Choosing moments to bound the energy of an octagonal bipyramid in the Hubbard model

The 10 sites have one orbital each, and the 24 bonds are 1–2–…–9, 1–8, 1–9, 1–10, 2–9, 2–10, 3–9, 3–10, 4–9, 4–10, 5–9, 5–10, 6–9, 6–10, 7–9, 7–10 and 8–10. The Hamiltonian is H = −Σ tᵢⱼhᵢⱼ + U Σ nᵢ↑nᵢ↓, where hᵢⱼ = Σσ (c†ᵢσ cⱼσ + h.c.) hops along a bond. The hopping tᵢⱼ is 0.5 on 1–9, 1–10, 2–9, 2–10, 3–9, 3–10, 4–9, 4–10, 5–9, 5–10, 6–9, 6–10, 7–9, 7–10, 8–9 and 8–10, and 1 on the other bonds, with U = 6.

E₀ is the lowest energy of this finite lattice model with nine electrons. Which of 11 families of constraints raise a lower bound on it most cheaply?

Bounds are rounded outwards (lower ones down, upper ones up), and in the table of candidates, shares between 1.5% and 2% are rounded down. Unless stated otherwise, gaps and percentages come from the printed numbers.

The one-electron levels are −3.236, −1.414 (twice), 0 (three times), 1.236, 1.414 (twice) and 2, so nine free electrons leave an open shell, with three in the three orbitals at 0, at a total of −12.13. With the interaction, the best determinant found gives E₀ ≤ −4.903, and a Lanczos vector of spin 1/2 over 52,920 determinants gives E₀ ≤ −6.106. Their difference, 1.203, serves as the correlation energy.

A ground state chosen with total Sᶻ = ½ makes the matrix ⟨A†B⟩ positive semidefinite for A, B in any list of operators, and has ⟨A†(Σnᵢ − 9)⟩ = ⟨A†(Sᶻ − ½)⟩ = 0, so the least ⟨H⟩ under these conditions is a lower bound. The first list has 1, cᵢσ, nᵢ, nᵢ↑nᵢ↓, cᵢ↑cᵢ↓, the spins Sᵢ and their adjoints. Averaging over the 32 permutations of the sites that preserve H leaves 69 unknown moments, and the bound is −12.130, which up to rounding is no better than dropping the interaction. No state has the optimal moments found. They make site 1 empty, single and double with probabilities p₀ = 0.098, p₁ = 0.902 and p₂ = 0.000, for which Cauchy–Schwarz limits √(⟨h₁₂⟩² + ⟨h₁₈⟩² + ⟨h₁₉⟩² + ⟨h₁,₁₀⟩²) to √(8p₁)(√p₀ + √p₂) = 0.84, yet they have √(1.069² + 1.069² + 0.447² + 0.447²) = 1.64.

At site 1 the equations of motion are
  [c₁↑, H] = −c₂↑ − c₈↑ − 0.5c₉↑ − 0.5c₁₀↑ + 6n₁↓c₁↑,
  [n₁↓c₁↑, H] = 6n₁↓c₁↑ − (n₁↓c₂↑ − S⁻₁c₂↓ + c†₂↓c₁↑c₁↓) − (n₁↓c₈↑ − S⁻₁c₈↓ + c†₈↓c₁↑c₁↓) − 0.5(n₁↓c₉↑ − S⁻₁c₉↓ + c†₉↓c₁↑c₁↓) − 0.5(n₁↓c₁₀↑ − S⁻₁c₁₀↓ + c†₁₀↓c₁↑c₁↓).
They suggest some of these 11 candidates, each taken together with adjoints, spin-rotated images and i ↔ j:
- Hubbard operators: nᵢ↓cᵢ↑ on the 10 sites
- bond hops: c†ᵢσ cⱼσ′ on the 24 bonds
- bond pairs: cᵢσ cⱼσ′ on the 24 bonds
- spin-dressed electrons: Sᶻᵢcⱼ↑ + S⁻ᵢcⱼ↓ on the 24 bonds
- pair-dressed holes: c†ⱼ↓cᵢ↑cᵢ↓ on the 24 bonds
- assisted hops: Σσ (nᵢ,−σ − ½)c†ᵢσ cⱼσ on the 24 bonds
- spin-dressed Hubbard operators: Sᶻᵢ(nⱼ↓ − ½)cⱼ↑ + S⁻ᵢ(nⱼ↑ − ½)cⱼ↓ on the 24 bonds
- distant spin dressings: Sᶻᵢcₖ↑ + S⁻ᵢcₖ↓ on the 21 pairs i, k two bonds apart
- distant charge dressings: nᵢcₖ↑ on the 21 pairs i, k two bonds apart
- two-site density matrices: ρ ⪰ 0 on the 24 bonds
- three-site density matrices: ρ ⪰ 0 on the 72 connected triples

Each round tries every candidate left. The table gives the share of the remaining gap that it closes, and in brackets the moments that it adds. Of those that close at least 2% and a third of the round's largest share, the best per added moment is kept. A row ends when its family is kept. We stop after six rounds. Figures for sets whose bounds aren't printed use unrounded values.

candidate | round 1 | round 2 | round 3 | round 4 | round 5 | round 6
Hubbard operators | 76% (26)
bond hops | 58% (192) | 0% (186) | 5% (152) | 1% (132) | 9% (132) | 1.6% (132)
bond pairs | 28% (111) | 0% (105) | 0% (90) | 0% (90) | 0% (90) | 0% (90)
spin-dressed electrons | 0% (156) | 47% (177)
pair-dressed holes | 26% (138) | 1% (166) | 4% (261) | 5% (348) | 7% (461) | 5% (461)
assisted hops | 35% (178) | 0% (164) | 0.1% (158) | <0.1% (144) | 6% (131) | 0.3% (131)
spin-dressed Hubbard operators | 0% (174) | 13% (177) | 16% (262) | 29% (374)
distant spin dressings | 0% (174) | 36% (190) | 51% (319)
distant charge dressings | 0% (150) | 9% (160) | 10% (296) | 4% (363) | 14% (488) | 7% (488)
two-site density matrices | 25% (10) | 0.2% (0) | 0.3% (0) | 0% (0) | 13% (0)
three-site density matrices | 60% (602) | 25% (576) | 30% (479) | 13% (444) | 25% (362) | 14% (362)

round | added | moments | largest block | seconds for the kept set | E₀ ≥ | gap/correlation energy
1 | Hubbard operators | 95 | 8 | 0.08 | −7.547 | 120%
2 | spin-dressed electrons | 272 | 14 | 0.3 | −6.871 | 64%
3 | distant spin dressings | 591 | 25 | 1.2 | −6.478 | 31%
4 | spin-dressed Hubbard operators | 965 | 33 | 3.3 | −6.371 | 22%
5 | two-site density matrices | 965 | 33 | 5.8 | −6.336 | 19%
6 | three-site density matrices | 1327 | 33 | 7.3 | −6.304 | 16%

The spin-dressed electrons work together with the Hubbard operators: they raise the bound by under 0.001 in round 1, but by 0.676 in round 2. Once the Hubbard operators are in, the gain from three-site density matrices falls from 3.590 to 0.361. Leaving one family out of the final set multiplies its gap by 6.0 (Hubbard operators), 2.2 (spin-dressed electrons), 1.85 (distant spin dressings), 1.64 (spin-dressed Hubbard operators), 1.00 (two-site density matrices) and 1.16 (three-site density matrices).

Here are some uncertified moments of the optima found, beside the symmetry-averaged trial state's. Spin correlations are left out where the energy needn't fix them yet.

moment | round 1 | round 2 | round 6 | trial state
⟨n₁⟩ | 0.892 | 0.904 | 0.918 | 0.923
⟨n₉⟩ | 0.930 | 0.885 | 0.829 | 0.809
⟨n₁↑n₁↓⟩ | 0.042 | 0.044 | 0.051 | 0.052
⟨n₉↑n₉↓⟩ | 0.031 | 0.030 | 0.029 | 0.027
⟨h₁₂⟩ | 0.867 | 0.802 | 0.758 | 0.735
⟨h₁₉⟩ | 0.374 | 0.368 | 0.377 | 0.382
⟨S₁·S₂⟩ | – | −0.325 | −0.300 | −0.299
⟨S₁·S₉⟩ | – | −0.087 | −0.045 | −0.033

The mean occupations per one-electron orbital, each rounded on its own, are:

level | round 1 | round 2 | round 6 | trial state
−3.236 | 1.908 | 1.773 | 1.780 | 1.768
−1.414 | 1.673 | 1.662 | 1.643 | 1.641
0.000 | 1.007 | 1.062 | 1.016 | 1.001
1.236 | 0.262 | 0.127 | 0.150 | 0.114
1.414 | 0.232 | 0.224 | 0.273 | 0.321
2.000 | 0.000 | 0.143 | 0.187 | 0.192

With the multipliers checked in interval arithmetic, the families kept give −6.304 ≤ E₀ ≤ −6.106. For other values of U, here is the bracket with the first list and Hubbard operators, and the share of it that one more family closes.

U | −8 | −2 | 1 | 2 | 4 | 8 | 16
E₀ ≤ | −37.124 | −17.146 | −10.509 | −9.192 | −7.298 | −5.340 | −3.972
E₀ ≥ | −39.035 | −17.977 | −10.932 | −9.954 | −8.511 | −6.877 | −5.500
bond hops | 0% | 0% | 0% | 0% | 0% | 0% | 0%
bond pairs | 0% | 0% | 0% | 0% | 0% | 0% | 0%
spin-dressed electrons | 4% | 5% | 55% | 54% | 50% | 45% | 43%
pair-dressed holes | 12% | 5% | 1% | 1% | 1% | 1% | 1%
assisted hops | 0% | 0% | 0% | 0% | 0% | 0.3% | 6%
spin-dressed Hubbard operators | 1% | 3% | 4% | 6% | 10% | 15% | 21%
distant spin dressings | 11% | 33% | 66% | 56% | 43% | 32% | 25%
distant charge dressings | 16% | 30% | 32% | 22% | 12% | 7% | 5%
two-site density matrices | 4% | 0% | 0% | 0% | 0% | 1% | 8%
three-site density matrices | 36% | 23% | 16% | 16% | 18% | 31% | 45%